An electron in a hexagonal nanocrystal with 19 facets

In nm, the crystal is cut out by z ≥ −3, x ≤ 3, x + z ≤ 4 and 2x − z ≤ 7, with their images under rotations by 60° about z. Bound the lowest eigenvalue λ of the continuum −∇² with hard walls, and the confinement energy 38.1λ/m meV for an effective mass of m = 0.13 electron masses.

Bounds are rounded outwards (lower ones down, upper ones up). Gaps, percentages and energies in meV come from the printed bounds.

facet | copies | corners | area | distance from (0, 0, 0) | copies×area/distance
z = −3 | 1 | (−2, −2√3/3, −3), (0, −4√3/3, −3), (2, −2√3/3, −3), (2, 2√3/3, −3), (0, 4√3/3, −3), (−2, 2√3/3, −3) | 8√3 | 3 | 8√3/3
x = 3 | 6 | (3, −√3, −1), (3, √3, −1), (3, √3, 1), (3, −√3, 1) | 4√3 | 3 | 8√3
x + z = 4 | 6 | (3, −√3, 1), (3, √3, 1), (0, 0, 4) | 3√6 | 2√2 | 9√3
2x − z = 7 | 6 | (2, −2√3/3, −3), (2, 2√3/3, −3), (3, √3, −1), (3, −√3, −1) | 5√15/3 | 7√5/5 | 50√3/7

The volume is 8√3 + 24√3 + 24√3 + 70√3/3 = 238√3/3, and a ball of that volume has a lower level (Faber–Krahn), so λ ≥ 0.9631. A trial state that is constant on scaled copies of the surface gives λ ≤ π²Σ(area/distance)/(3×volume) ≈ π²×46.435/(3×137.41), at most 1.112.

The section at height z has the area S = 49√3/2 + 7√3 z + √3 z²/2 for −3 ≤ z ≤ −1, 18√3 for −1 ≤ z ≤ 1 and 32√3 − 16√3 z + 2√3 z² for 1 ≤ z ≤ 4. By Faber–Krahn in the plane it costs at least V = (2.4048255…)²π/S, so the lowest level of −f″ + Vf is a lower bound. With each slab's least V, integrate −f″ + Vf = 0.899f downwards from f(4) = 0:

down to z | largest S | V ≥ | −f′/f
3.6 | 0.5543 | 32.7 | 5.76
3.2 | 2.217 | 8.19 | 2.94
2.8 | 4.988 | 3.64 | 1.92
2.4 | 8.868 | 2.04 | 1.36
2 | 13.86 | 1.31 | 0.994
1.6 | 19.95 | 0.910 | 0.714
1.2 | 27.16 | 0.668 | 0.482
0.8 | 31.18 | 0.582 | 0.295
0.4 | 31.18 | 0.582 | 0.148
0 | 31.18 | 0.582 | 0.018
−0.4 | 31.18 | 0.582 | −0.110
−0.8 | 31.18 | 0.582 | −0.250
−1.2 | 31.18 | 0.582 | −0.422
−1.6 | 29.13 | 0.623 | −0.645
−2 | 25.25 | 0.719 | −0.971
−2.4 | 21.65 | 0.839 | −1.63
−2.8 | 18.33 | 0.991 | −4.54
−3 | 15.28 | 1.18 | −47

With no node, λ ≥ 0.899. Among states even under x → −x and y → −y, Liu's Crouzeix–Raviart bound (11606 faces) puts the first two levels above 0.924 and 1.76. Given the second, Lehmann–Goerisch turns each Ritz upper bound into a lower one, here with polynomials on 65 tetrahedra:

degree | functions | lower | upper | gap/upper | time
2 | 78 | 0.964 | 1.021 | 5.6% | 20 ms
3 | 272 | 0.9943 | 0.9963 | 0.20% | 40 ms
4 | 656 | 0.99522 | 0.99566 | 0.044% | 80 ms
6 | 2254 | 0.995461 | 0.995522 | 0.0061% | 0.5 s

With 0.995461 ≤ λ ≤ 0.995522, the energy is 291.746 to 291.765 meV, of which Faber–Krahn proves 97% and the slices 90%. The lowest level that is odd under x → −x lies in [2.0211, 2.0236], by the same method, so it is 300.57 to 301.33 meV higher.